Magnetization curves of an Ising model on the stacked triangular lattice, with J₁, J₂, J₃, J₃′ and J₅

The infinite stacked triangular lattice consists of the integer points (x, y, z), with metric R² = x² + xy + y² + 2z². Each site has a spin σ = ±1, and H = Σ J σᵢσⱼ, counting each pair once, with couplings labelled by symmetry class.

class | R² | example | pairs per site
1 | 1 | (0,0,0) to (1,0,0) | 3
2 | 2 | (0,0,0) to (0,0,1) | 1
3 | 3 | (0,0,0) to (1,0,1), Δz = ±1 | 6
3′ | 3 | (0,0,0) to (1,1,0), Δz = 0 | 3
5 | 5 | (0,0,0) to (1,1,1) | 6

Bound the least energy per site E₀ at each magnetization M from 0 to 1, for (J₁, J₂, J₃, J₃′, J₅) = (5, −1, 2, 1, 1), (20, 7, 2, 7, −8), (20, 6, 21, −8, 15) and (3, 1, 1, 1, 1).

With spatial averages M = ⟨σ⟩ and C = ⟨σᵢσⱼ⟩, the energy per site is E = 3J₁C₁ + J₂C₂ + 6J₃C₃ + 3J₃′C₃′ + 6J₅C₅. An inequality that holds in every state of a small cluster can be averaged over all the cluster's symmetry images. That makes it a linear constraint on these moments in any configuration, periodic or not. Below, a, b, c, … are the values on a cluster's sites, in order, and brackets give the classes of their pairs. Coexisting domains of two structures attain the chord between their points (M, E). Kanamori's method proves a chord to be E₀ by writing E minus the chord as a sum of nonnegative terms.

For (5, −1, 2, 1, 1), E = 15C₁ − C₂ + 12C₃ + 3C₃′ + 6C₅. A search of periodic cells suggests these structures, with moments (M, C₁, C₂, C₃, C₃′, C₅):
I: σ = −1 only where y ≡ 0 mod 2 (2-site cell); (0, −1/3, 1, −1/3, −1/3, −1/3); E = −13
II: σ = −1 only at (0,0,0), with periods (0,0,1), (2,0,0), (0,2,0) (4-site cell); (1/2, 0, 1, 0, 0, 0); E = −1
III: σ = +1 everywhere; (1, 1, 1, 1, 1, 1); E = 35

On the right triangle a (0,0,0), b (1,0,0), c (0,0,1) [ab in class 1; ac in 2; bc in 3], ⟨(a+b−c)²⟩ = 3 + 2C₁ − 2C₂ − 2C₃ ≥ 1, as the sum is odd, so L₁ = 1 + C₁ − C₂ − C₃ ≥ 0.
On the regular tetrahedron a (1,−1,0), b (−1,0,0), c (0,1,0), d (0,0,1) [ad, bd, cd in 3; ab, ac, bc in 3′], ⟨(a+b+c+d−1)²⟩ = 5 − 8M + 6C₃ + 6C₃′ ≥ 1, so L₂ = 2 − 4M + 3C₃ + 3C₃′ ≥ 0.
On the tetrahedron a (−1,0,0), b (0,0,0), c (1,−1,1), d (0,1,1) [ab in 1; bc, bd in 3; cd in 3′; ac, ad in 5], ⟨(a+b+c+d−1)²⟩ = 5 − 8M + 2C₁ + 4C₃ + 2C₃′ + 4C₅ ≥ 1, so L₃ = 2 − 4M + C₁ + 2C₃ + C₃′ + 2C₅ ≥ 0.
On the tetrahedron a (0,0,0), b (1,0,0), c (0,1,0), d (1,1,1) [ab, ac, bc in 1; bd, cd in 3; ad in 5], ⟨(a+b+c+d−1)²⟩ = 5 − 8M + 6C₁ + 4C₃ + 2C₅ ≥ 1, so L₄ = 2 − 4M + 3C₁ + 2C₃ + C₅ ≥ 0.
Chord I–II is exact, as E − (24M − 13) = (3/4)L₁ + (3/4)L₂ + (3/4)L₃ + (9/2)L₄ + (1/4)(1 − C₂) ≥ 0.
On (0,0,0), (1,1,1) [in class 5], L₅ = ⟨(1−a)(1−b)⟩ = 1 − 2M + C₅ ≥ 0.
On (0,0,0), (1,1,0) [in class 3′], L₆ = ⟨(1−a)(1−b)⟩ = 1 − 2M + C₃′ ≥ 0.
On (0,0,0), (1,0,1) [in class 3], L₇ = ⟨(1−a)(1−b)⟩ = 1 − 2M + C₃ ≥ 0.
On (0,0,0), (1,0,0) [in class 1], L₈ = ⟨(1−a)(1−b)⟩ = 1 − 2M + C₁ ≥ 0.
Chord II–III is exact, as E − (72M − 37) = L₁ + 6L₅ + 3L₆ + 13L₇ + 14L₈ ≥ 0.

So in a field, with energy E − hM, M = 0 for 0 < h < 24, M = 1/2 for 24 < h < 72 and M = 1 for h > 72. A linear program at fixed M also bounds E₀, starting from the range that the one-site moment leaves each term alone (Fréchet's inequalities). The table gives its bound at the M of I and II as larger clusters are admitted, and the worst gap there, relative to the 13 by which I beats a random arrangement with the same M, which has E = 0.

M | 0 | 1/2 | gap
each term alone (Fréchet) | −37 | −1 | 185%
plus L on ≤ 3 sites | −37 | −1 | 185%
plus L on ≤ 4 sites | −13 | −1 | 0

For (20, 7, 2, 7, −8), E = 60C₁ + 7C₂ + 12C₃ + 21C₃′ − 48C₅. The candidates are:
IV: σ = −1 only where x − y + 3z ≡ 0, 1, 4 mod 6 (6-site cell); (0, −1/3, 1/3, −1/3, 5/9, 7/9); E = −142/3
V: σ = −1 only where x − y ≡ 0 mod 3 (3-site cell); (1/3, −1/3, 1, −1/3, 1, 1); E = −44
VI: σ = −1 only where x − y + 3z ≡ 0 mod 6 (6-site cell); (2/3, 1/3, 1/3, 1/3, 5/9, 7/9); E = 2/3
III: M = 1, E = 52

On (0,1,0), (1,2,0), (2,0,1) [ab in 3′; ac, bc in 5], (a+b−c)² ≥ 1 gives L₉ = 1 + C₃′ − 2C₅ ≥ 0.
On (0,0,0), (1,1,0), (0,0,1) [ac in 2; ab in 3′; bc in 5], (a−b+c)² ≥ 1 gives L₁₀ = 1 + C₂ − C₃′ − C₅ ≥ 0.
On (0,0,0), (0,1,0), (1,0,1) [ab in 1; ac, bc in 3], (a+b+c)² ≥ 1 gives L₁₁ = 1 + C₁ + 2C₃ ≥ 0.
On (0,0,0), (1,0,0), (0,1,0) [all pairs in class 1], (a+b+c)² ≥ 1 gives L₁₂ = 1 + 3C₁ ≥ 0.
On a (0,0,0), b (1,0,0), c (0,1,0), d (0,0,1), e (1,0,1), f (0,1,1) [ab, ac, bc, de, df, ef in 1; ad, be, cf in 2; ae, af, bd, bf, cd, ce in 3], ⟨(a+b+c+d+e+f−1)²⟩ = 7 − 12M + 12C₁ + 6C₂ + 12C₃ ≥ 1, so L₁₃ = 1 − 2M + 2C₁ + C₂ + 2C₃ ≥ 0.
Chord IV–V is exact, as E − (10M − 142/3) = 23L₉ + 2L₁₀ + L₁₁ + (49/3)L₁₂ + 5L₁₃ ≥ 0.
On the sites of L₁₃, ⟨(a+b+c+d+e+f−3)²⟩ = 15 − 36M + 12C₁ + 6C₂ + 12C₃ ≥ 1, so L₁₄ = 7 − 18M + 6C₁ + 3C₂ + 6C₃ ≥ 0.
Chord V–VI is exact, as E − (134M − 266/3) = 2L₇ + 50L₈ + 23L₉ + 2L₁₀ + (5/3)L₁₄ ≥ 0.
On (0,0,0), (0,0,1) [in class 2], L₁₅ = ⟨(1−a)(1−b)⟩ = 1 − 2M + C₂ ≥ 0.
Chord VI–III is exact, as E − (154M − 102) = 12L₇ + 60L₈ + 23L₉ + 2L₁₀ + 5L₁₅ ≥ 0.
So M = 0 for 0 < h < 10, M = 1/3 for 10 < h < 134, M = 2/3 for 134 < h < 154 and M = 1 for h > 154. At M = 1/3 the linear program's bound, with Fréchet's inequalities always kept, drops from −44 to −220/3 without L₉ and −136/3 without L₁₀. No other single L matters there.

For (20, 6, 21, −8, 15), E = 60C₁ + 6C₂ + 126C₃ − 24C₃′ + 90C₅. The candidates are:
VII: σ = −1 only where z ≡ 0 mod 2 (2-site cell); (0, 1, −1, −1, 1, −1); E = −186
VIII: σ = −1 only where 2x − 2y + 3z ≡ 0, 2 mod 6 (6-site cell); (1/3, 1/3, −1/3, −1/3, 1, −1/3); E = −78
IX: σ = −1 only where 2x − 2y + 3z ≡ 0 mod 6 (6-site cell); (2/3, 1/3, 1/3, 1/3, 1, 1/3); E = 70
III: M = 1, E = 258

On the sites of L₁₀, (b+c−a)² ≥ 1 gives L₁₆ = 1 − C₂ − C₃′ + C₅ ≥ 0.
Chord VII–VIII is exact, as E − (324M − 186) = 66L₅ + 66L₇ + 30L₁₃ + 24L₁₆ ≥ 0.
Chord VIII–IX is exact, as E − (444M − 226) = 66L₅ + 66L₇ + 10L₁₄ + 24L₁₆ ≥ 0.
Chord IX–III is exact, as E − (564M − 306) = 96L₅ + 126L₇ + 60L₈ + 6L₁₀ + 18(1 − C₃′) ≥ 0.
So M = 0 for 0 < h < 324, M = 1/3 for 324 < h < 444, M = 2/3 for 444 < h < 564 and M = 1 for h > 564.

For (3, 1, 1, 1, 1), E = 9C₁ + C₂ + 6C₃ + 3C₃′ + 6C₅. The candidates are:
I: M = 0, E = −7
X: σ = −1 only at (0,0,0), (0,1,0), (0,0,1), with periods (2,0,0), (0,2,0), (0,0,2) (8-site cell); (1/4, −1/6, 1/2, −1/6, −1/6, −1/6); E = −7/2
II: M = 1/2, E = 1
XI: σ = −1 only at (0,0,0), with periods (2,0,0), (0,2,0), (0,0,2) (8-site cell); (3/4, 1/2, 1/2, 1/2, 1/2, 1/2); E = 25/2
III: M = 1, E = 25

On the tetrahedron a (−1,0,0), b (0,0,0), c (0,1,0), d (1,−1,1) [ab, bc in 1; bd in 3; ac in 3′; ad, cd in 5], ⟨(a+b+c+d−1)²⟩ = 5 − 8M + 4C₁ + 2C₃ + 2C₃′ + 4C₅ ≥ 1, so L₁₇ = 2 − 4M + 2C₁ + C₃ + C₃′ + 2C₅ ≥ 0.
On a (1,−1,0), b (−1,0,0), c (0,0,0), d (0,1,0), e (1,−1,1), f (−1,0,1), g (0,0,1), k (0,1,1) [ac, bc, cd, eg, fg, gk in 1; ae, bf, cg, dk in 2; ag, bg, ce, cf, ck, dg in 3; ab, ad, bd, ef, ek, fk in 3′; af, ak, be, bk, de, df in 5], ⟨(a+b+c+d+e+f+g+k−1)²⟩ = 9 − 16M + 12C₁ + 8C₂ + 12C₃ + 12C₃′ + 12C₅ ≥ 1, so L₁₈ = 2 − 4M + 3C₁ + 2C₂ + 3C₃ + 3C₃′ + 3C₅ ≥ 0.
Chord I–X is exact, as E − (14M − 7) = (3/2)L₄ + (3/2)L₁₇ + (1/2)L₁₈ ≥ 0.
On a (0,0,0), b (1,0,0), c (0,1,0), d (1,1,0), e (0,0,1), f (1,0,1), g (0,1,1), k (1,1,1) [ab, ac, bc, bd, cd, ef, eg, fg, fk, gk in 1; ae, bf, cg, dk in 2; af, ag, be, bg, bk, ce, cf, ck, df, dg in 3; ad, ek in 3′; ak, de in 5], ⟨(a+b+c+d+e+f+g+k−3)²⟩ = 17 − 48M + 20C₁ + 8C₂ + 20C₃ + 4C₃′ + 4C₅ ≥ 1, so L₁₉ = 4 − 12M + 5C₁ + 2C₂ + 5C₃ + C₃′ + C₅ ≥ 0.
Chord X–II is exact, as E − (18M − 8) = (1/2)L₄ + (5/2)L₁₇ + (1/2)L₁₉ ≥ 0.
On the sites of L₁₉, ⟨(a+b+c+d+e+f+g+k−5)²⟩ = 33 − 80M + 20C₁ + 8C₂ + 20C₃ + 4C₃′ + 4C₅ ≥ 1, so L₂₀ = 8 − 20M + 5C₁ + 2C₂ + 5C₃ + C₃′ + C₅ ≥ 0.
Chord II–XI is exact, as E − (46M − 22) = (11/2)L₅ + (5/2)L₆ + (7/2)L₇ + (13/2)L₈ + (1/2)L₂₀ ≥ 0.
Chord XI–III is exact, as E − (50M − 25) = 6L₅ + 3L₆ + 6L₇ + 9L₈ + L₁₅ ≥ 0.
So M = 0 for 0 < h < 14, M = 1/4 for 14 < h < 18, M = 1/2 for 18 < h < 46, M = 3/4 for 46 < h < 50 and M = 1 for h > 50. At M = 0 the linear program's bound drops from −7 to −23/3 without L₁₈. No other single L matters there.

The searches whose results were kept took 0.1 s, with candidate clusters and inequalities already listed.